Local energies for the Bose–Hubbard model on a graph of eight sites and eight bonds

The bonds ⟨ij⟩ are 1–2, 2–3, 2–4, 3–5, 4–6, 5–7, 6–7, 7–8. N bosons have H = −Σ t(bᵢ†bⱼ + bⱼ†bᵢ) + Σ U nᵢ(nᵢ − 1)/2. Enclose the lowest eigenvalue E₀ for
  (a) N = 2; t = 2 on 1–2, 7–8 and 3 elsewhere; U = −1 on sites 1, 8, −2 on sites 2, 7 and 1 elsewhere
  (b) N = 2; t = 1; U = −1

Bounds are rounded outwards (lower ones down, upper ones up). Percentages come from the rounded numbers as printed.

(a) Use the symmetric wavefunction ψ of the N positions, labelled by the sites' occupations. A hop from a site with n bosons then carries a factor n. No off-diagonal element is positive, so by Perron–Frobenius some ground state is nonnegative and has every symmetry. Up to the site permutations (3 4)(5 6) and (1 8)(2 7)(3 5)(4 6), the amplitudes (with their weights) are ψ₁ on 20000000 (2), ψ₂ on 11000000 (4), ψ₃ on 10100000 (8), ψ₄ on 10001000 (8), ψ₅ on 10000010 (4), ψ₆ on 10000001 (2), ψ₇ on 02000000 (2), ψ₈ on 01100000 (8), ψ₉ on 01001000 (8), ψ₁₀ on 01000010 (2), ψ₁₁ on 00200000 (4), ψ₁₂ on 00110000 (4), ψ₁₃ on 00101000 (4), ψ₁₄ on 00100100 (4). The weight w counts the configurations that share an amplitude, times N!/Π nᵢ!. H is symmetric for the squared norm Σ wψ², and ⟨H⟩ = Σ wψ(Hψ)/Σ wψ². On the amplitudes, H acts as
  (Hψ)₁ = −ψ₁ − 4ψ₂
  (Hψ)₂ = −2ψ₁ − 6ψ₃ − 2ψ₇
  (Hψ)₃ = −3ψ₂ − 3ψ₄ − 2ψ₈
  (Hψ)₄ = −3ψ₃ − 3ψ₅ − 2ψ₉
  (Hψ)₅ = −6ψ₄ − 2ψ₆ − 2ψ₁₀
  (Hψ)₆ = −4ψ₅
  (Hψ)₇ = −4ψ₂ − 2ψ₇ − 12ψ₈
  (Hψ)₈ = −2ψ₃ − 3ψ₇ − 3ψ₉ − 3ψ₁₁ − 3ψ₁₂
  (Hψ)₉ = −2ψ₄ − 3ψ₈ − 3ψ₁₀ − 3ψ₁₃ − 3ψ₁₄
  (Hψ)₁₀ = −4ψ₅ − 12ψ₉
  (Hψ)₁₁ = −6ψ₈ + ψ₁₁ − 6ψ₁₃
  (Hψ)₁₂ = −6ψ₈ − 6ψ₁₄
  (Hψ)₁₃ = −6ψ₉ − 6ψ₁₁
  (Hψ)₁₄ = −6ψ₉ − 6ψ₁₂
The row sums are −5, −10, −8, −8, −10, −4, −18, −14, −14, −16, −11, −12, −12, −12, so E₀ ≥ −18 (Gershgorin).

For any positive ψ, the lowest level is a weighted average of the entry-by-entry ratios Hψ/ψ, as the overlap of ψ with that nonnegative ground state shows. So the least ratio is a lower bound (Barta), while ⟨H⟩ is an upper bound. ψ = (1, 2, 2, 2, 2, 1, 6, 5, 5, 6, 5, 5, 5, 5) gives Hψ = (−9, −26, −22, −22, −26, −8, −80, −67, −67, −68, −55, −60, −60, −60), with ratios of about −9, −13, −11, −11, −13, −8, −13.33, −13.4, −13.4, −11.33, −11, −12, −12, −12. The least gives E₀ ≥ −67/5 = −13.4, and ⟨H⟩ = (−18 − 208 − 352 − 352 − 208 − 16 − 960 − 2680 − 2680 − 816 − 1100 − 1200 − 1200 − 1200)/(2 + 16 + 32 + 32 + 16 + 2 + 72 + 200 + 200 + 72 + 100 + 100 + 100 + 100) = −2165/174 ≤ −12.4425.

ψ = (3, 6, 5, 5, 6, 2, 19, 15, 15, 16, 13, 14, 14, 14) gives Hψ = (−27, −74, −63, −63, −66, −24, −242, −193, −187, −204, −161, −174, −168, −174), with ratios of about −9, −12.33, −12.6, −12.6, −11, −12, −12.74, −12.87, −12.47, −12.75, −12.38, −12.43, −12, −12.43. The least gives E₀ ≥ −193/15 ≥ −12.8667, and ⟨H⟩ = (−162 − 1776 − 2520 − 2520 − 1584 − 96 − 9196 − 23160 − 22440 − 6528 − 8372 − 9744 − 9408 − 9744)/(18 + 144 + 200 + 200 + 144 + 8 + 722 + 1800 + 1800 + 512 + 676 + 784 + 784 + 784) ≤ −12.5058.

Hence −12.8667 ≤ E₀ ≤ −12.5058, a gap of 3.4% of the trial energy's depth below the best unsymmetrized configuration (at −2). Numerically (uncertified) E₀ ≈ −12.5189, so the lower bound has 96% of the slack.

(b) Now
  (Hψ)₁ = −ψ₁ − 2ψ₂
  (Hψ)₂ = −ψ₁ − 2ψ₃ − ψ₇
  (Hψ)₃ = −ψ₂ − ψ₄ − ψ₈
  (Hψ)₄ = −ψ₃ − ψ₅ − ψ₉
  (Hψ)₅ = −2ψ₄ − ψ₆ − ψ₁₀
  (Hψ)₆ = −2ψ₅
  (Hψ)₇ = −2ψ₂ − ψ₇ − 4ψ₈
  (Hψ)₈ = −ψ₃ − ψ₇ − ψ₉ − ψ₁₁ − ψ₁₂
  (Hψ)₉ = −ψ₄ − ψ₈ − ψ₁₀ − ψ₁₃ − ψ₁₄
  (Hψ)₁₀ = −2ψ₅ − 4ψ₉
  (Hψ)₁₁ = −2ψ₈ − ψ₁₁ − 2ψ₁₃
  (Hψ)₁₂ = −2ψ₈ − 2ψ₁₄
  (Hψ)₁₃ = −2ψ₉ − 2ψ₁₁
  (Hψ)₁₄ = −2ψ₉ − 2ψ₁₂
The row sums are −3, −4, −3, −3, −4, −2, −7, −5, −5, −6, −5, −4, −4, −4, so E₀ ≥ −7.

ψ = (1, 2, 1, 1, 1, 1, 3, 2, 2, 2, 2, 2, 2, 2) gives Hψ = (−5, −6, −5, −4, −5, −2, −15, −10, −9, −10, −10, −8, −8, −8), with ratios −5, −3, −5, −4, −5, −2, −5, −5, −4.5, −5, −5, −4, −4, −4. The least gives E₀ ≥ −5, and ⟨H⟩ = (−10 − 48 − 40 − 32 − 20 − 4 − 90 − 160 − 144 − 40 − 80 − 64 − 64 − 64)/(2 + 16 + 8 + 8 + 4 + 2 + 18 + 32 + 32 + 8 + 16 + 16 + 16 + 16) = −430/97 ≤ −4.4329.

ψ = (4, 7, 5, 5, 6, 3, 16, 11, 10, 12, 11, 9, 9, 9) gives Hψ = (−18, −30, −23, −21, −25, −12, −74, −51, −46, −52, −51, −40, −42, −38), with ratios of about −4.5, −4.29, −4.6, −4.2, −4.17, −4, −4.625, −4.64, −4.6, −4.33, −4.64, −4.44, −4.67, −4.22. The least gives E₀ ≥ −14/3 ≥ −4.6667, and ⟨H⟩ = (−144 − 840 − 920 − 840 − 600 − 72 − 2368 − 4488 − 3680 − 1248 − 2244 − 1440 − 1512 − 1368)/(32 + 196 + 200 + 200 + 144 + 18 + 512 + 968 + 800 + 288 + 484 + 324 + 324 + 324) ≤ −4.5209.

Hence −4.6667 ≤ E₀ ≤ −4.5209, a gap of 4.1% of the trial energy's depth below the best unsymmetrized configuration (at −1). Numerically E₀ ≈ −4.5325, so the lower bound has 92% of the slack.